A sum of squares for free fermions on a graph of five sites and five bonds

The c are fermion operators, and n = c†c. There are N particles. Enclose the lowest eigenvalue E₀ of
  (a) H = 2n₁ + 2n₃ − (3c†₁c₂ + c†₂c₃ + c†₂c₄ + c†₂c₅ − c†₄c₅ + h.c.); N = 2
  (b) H = −2n₁ − 2n₃ + (c†₁c₂ + c†₂c₃ + c†₂c₄ + c†₂c₅ + c†₄c₅ + h.c.); N = 2

Bounds are rounded outwards (lower ones down, upper ones up). Unless stated otherwise, percentages come from the rounded numbers as printed.

(a) The aim is to write the energy as a constant plus squares A†A, whose means cannot be negative. H is unchanged by complex conjugation and the site permutation (4 5). Average the ground state over the group that these generate, and write ≃ between operators that then have equal means. Then H ≃ 2n₁ + 2n₃ − 6c†₁c₂ − 2c†₂c₃ − 4c†₂c₄ + 2c†₄c₅. Take
  A₁ = 6c₁ − 6c₂ + 2c₃ + c₄ + 2c₅
    A₁†A₁ = 36n₁ + 36n₂ + 4n₃ + n₄ + 4n₅ − (36c†₁c₂ − 12c†₁c₃ − 6c†₁c₄ − 12c†₁c₅ + 12c†₂c₃ + 6c†₂c₄ + 12c†₂c₅ − 2c†₃c₄ − 4c†₃c₅ − 2c†₄c₅ + h.c.) ≃ 36n₁ + 36n₂ + 4n₃ + 5n₄ − 72c†₁c₂ + 24c†₁c₃ + 36c†₁c₄ − 24c†₂c₃ − 36c†₂c₄ + 12c†₃c₄ + 4c†₄c₅
  A₂ = c₁ − c₃
    A₂†A₂ = n₁ + n₃ − (c†₁c₃ + h.c.) ≃ n₁ + n₃ − 2c†₁c₃
  A₃ = 6c†₁ + 10c†₂ + 2c†₃ − 4c†₄ + 9c†₅
    A₃†A₃ = 237 − 36n₁ − 100n₂ − 4n₃ − 16n₄ − 81n₅ − (60c†₁c₂ + 12c†₁c₃ − 24c†₁c₄ + 54c†₁c₅ + 20c†₂c₃ − 40c†₂c₄ + 90c†₂c₅ − 8c†₃c₄ + 18c†₃c₅ − 36c†₄c₅ + h.c.) ≃ 237 − 36n₁ − 100n₂ − 4n₃ − 97n₄ − 120c†₁c₂ − 24c†₁c₃ − 60c†₁c₄ − 40c†₂c₃ − 100c†₂c₄ − 20c†₃c₄ + 72c†₄c₅
  (Σn − 2) ≃ −2 + n₁ + n₂ + n₃ + 2n₄, whose mean is 0
Let W = 5A₁†A₁ + 24A₂†A₂ + 3A₃†A₃ + 133(Σn − 2), and compare it with the energy term by term:
operator | coefficient in W | in 120H
c†₁c₂ | 5·(−72) + 3·(−120) = −720 | −720
c†₂c₃ | 5·(−24) + 3·(−40) = −240 | −240
c†₂c₄ | 5·(−36) + 3·(−100) = −480 | −480
c†₄c₅ | 5·4 + 3·72 = 236 | 240
n₁ | 5·36 + 24 + 3·(−36) + 133 = 229 | 240
n₃ | 5·4 + 24 + 3·(−4) + 133 = 165 | 240
c†₁c₃ | 5·24 + 24·(−2) + 3·(−24) = 0 | 0
c†₁c₄ | 5·36 + 3·(−60) = 0 | 0
n₂ | 5·36 + 3·(−100) + 133 = 13 | 0
c†₃c₄ | 5·12 + 3·(−20) = 0 | 0
n₄ | 5·5 + 3·(−97) + 133·2 = 0 | 0
1 | 3·237 + 133·(−2) = 445 | 0
So 120H ≃ W − 445 + 11n₁ − 13n₂ + 75n₃ + 4c†₄c₅. As ⟨W⟩ ≥ 0 and products of n's have means in [0, 1] and the other terms in [−½, ½], E₀ ≥ (−445 − 13 − 2)/120 = −23/6 ≥ −3.8334.

For an upper bound, take the state (unnormalized; a ket lists its sites' occupations, and its own creation operators stand in the order of those sites):
  3|10010⟩ − 3|10001⟩ + 5|01010⟩ − 5|01001⟩ + |00110⟩ − |00101⟩ − 3|00011⟩ on sites 1, 2, 3, 4 and 5, with ⟨c†₁c₂⟩ = 30/79, ⟨c†₂c₃⟩ = 10/79, ⟨c†₂c₄⟩ = ⟨c†₂c₅⟩ = 15/79, ⟨c†₄c₅⟩ = −35/79, ⟨n₁⟩ = 18/79, ⟨n₃⟩ = 2/79
This gives −6·(30/79) − 2·(10/79) − 4·(15/79) + 2·(−35/79) = −330/79 from the hopping and 2·(18/79) + 2·(2/79) = 40/79 from the site terms. So ⟨H⟩ = −290/79 ≤ −3.6708.

Hence −3.8334 ≤ E₀ ≤ −3.6708, a gap of 3.9% of the energy that the trial state gains by hopping (4.177). Numerically (uncertified) E₀ ≈ −3.6801, so the lower bound has 94% of the slack. Of the unrounded lower bound's slack in the ground state, in shares rounded to add up, the squares in turn hold 28%, 15%, 3%, and the leftover terms 54%.

(b) H is unchanged by complex conjugation and the site permutations (1 3) and (4 5). Average the ground state over the group that these generate, and write ≃ between operators that then have equal means. Then H ≃ −4n₁ + 4c†₁c₂ + 4c†₂c₄ + 2c†₄c₅. Take
  A₁ = c₁ + 8c₂ + c₃ + 9c₄ + 9c₅
    A₁†A₁ = n₁ + 64n₂ + n₃ + 81n₄ + 81n₅ + (8c†₁c₂ + c†₁c₃ + 9c†₁c₄ + 9c†₁c₅ + 8c†₂c₃ + 72c†₂c₄ + 72c†₂c₅ + 9c†₃c₄ + 9c†₃c₅ + 81c†₄c₅ + h.c.) ≃ 2n₁ + 64n₂ + 162n₄ + 32c†₁c₂ + 2c†₁c₃ + 72c†₁c₄ + 288c†₂c₄ + 162c†₄c₅
  A₂ = c₁ + 2c₂ + c₃
    A₂†A₂ = n₁ + 4n₂ + n₃ + (2c†₁c₂ + c†₁c₃ + 2c†₂c₃ + h.c.) ≃ 2n₁ + 4n₂ + 8c†₁c₂ + 2c†₁c₃
  A₃ = 7c†₁ − 3c†₂ + c†₅
    A₃†A₃ = 59 − 49n₁ − 9n₂ − n₅ + (21c†₁c₂ − 7c†₁c₅ + 3c†₂c₅ + h.c.) ≃ 59 − 49n₁ − 9n₂ − n₄ + 42c†₁c₂ − 14c†₁c₄ + 6c†₂c₄
  A₄ = 5c†₁ − 3c†₂ + 3c†₃ + c†₄ + c†₅
    A₄†A₄ = 45 − 25n₁ − 9n₂ − 9n₃ − n₄ − n₅ + (15c†₁c₂ − 15c†₁c₃ − 5c†₁c₄ − 5c†₁c₅ + 9c†₂c₃ + 3c†₂c₄ + 3c†₂c₅ − 3c†₃c₄ − 3c†₃c₅ − c†₄c₅ + h.c.) ≃ 45 − 34n₁ − 9n₂ − 2n₄ + 48c†₁c₂ − 30c†₁c₃ − 32c†₁c₄ + 12c†₂c₄ − 2c†₄c₅
  (Σn − 2) ≃ −2 + 2n₁ + n₂ + 2n₄, whose mean is 0
Let W = A₁†A₁ + 14A₂†A₂ + 3A₃†A₃ + A₄†A₄ − 84(Σn − 2):
operator | in W | in 80H
c†₁c₂ | 32 + 14·8 + 3·42 + 48 = 318 | 320
c†₂c₄ | 288 + 3·6 + 12 = 318 | 320
c†₄c₅ | 162 − 2 = 160 | 160
n₁ | 2 + 14·2 + 3·(−49) − 34 − 84·2 = −319 | −320
c†₁c₃ | 2 + 14·2 − 30 = 0 | 0
c†₁c₄ | 72 + 3·(−14) − 32 = −2 | 0
n₂ | 64 + 14·4 + 3·(−9) − 9 − 84 = 0 | 0
n₄ | 162 + 3·(−1) − 2 − 84·2 = −11 | 0
1 | 3·59 + 45 − 84·(−2) = 390 | 0
So 80H ≃ W − 390 − n₁ + 11n₄ + 2c†₁c₂ + 2c†₁c₄ + 2c†₂c₄. Thus E₀ ≥ (−390 − 1 − 1 − 1 − 1)/80 = −4.925.

For an upper bound, take the state:
  3|11000⟩ − 7|10100⟩ − |10010⟩ − |10001⟩ + 3|01100⟩ + |00110⟩ + |00101⟩ on sites 1, 2, 3, 4 and 5, with ⟨c†₁c₂⟩ = ⟨c†₂c₃⟩ = −21/71, ⟨c†₂c₄⟩ = ⟨c†₂c₅⟩ = −6/71, ⟨c†₄c₅⟩ = 2/71, ⟨n₁⟩ = ⟨n₃⟩ = 60/71
This gives 4·(−21/71) + 4·(−6/71) + 2·(2/71) = −104/71 from the hopping and −4·(60/71) = −240/71 from the site terms. So ⟨H⟩ = −344/71 ≤ −4.8450.

Hence −4.925 ≤ E₀ ≤ −4.8450, a gap of 5.5% of the energy that the trial state gains by hopping (1.465). Numerically E₀ ≈ −4.8558, so the lower bound has 87% of the slack. The squares hold 5%, 7%, 35%, 3%, and the leftover terms 50%.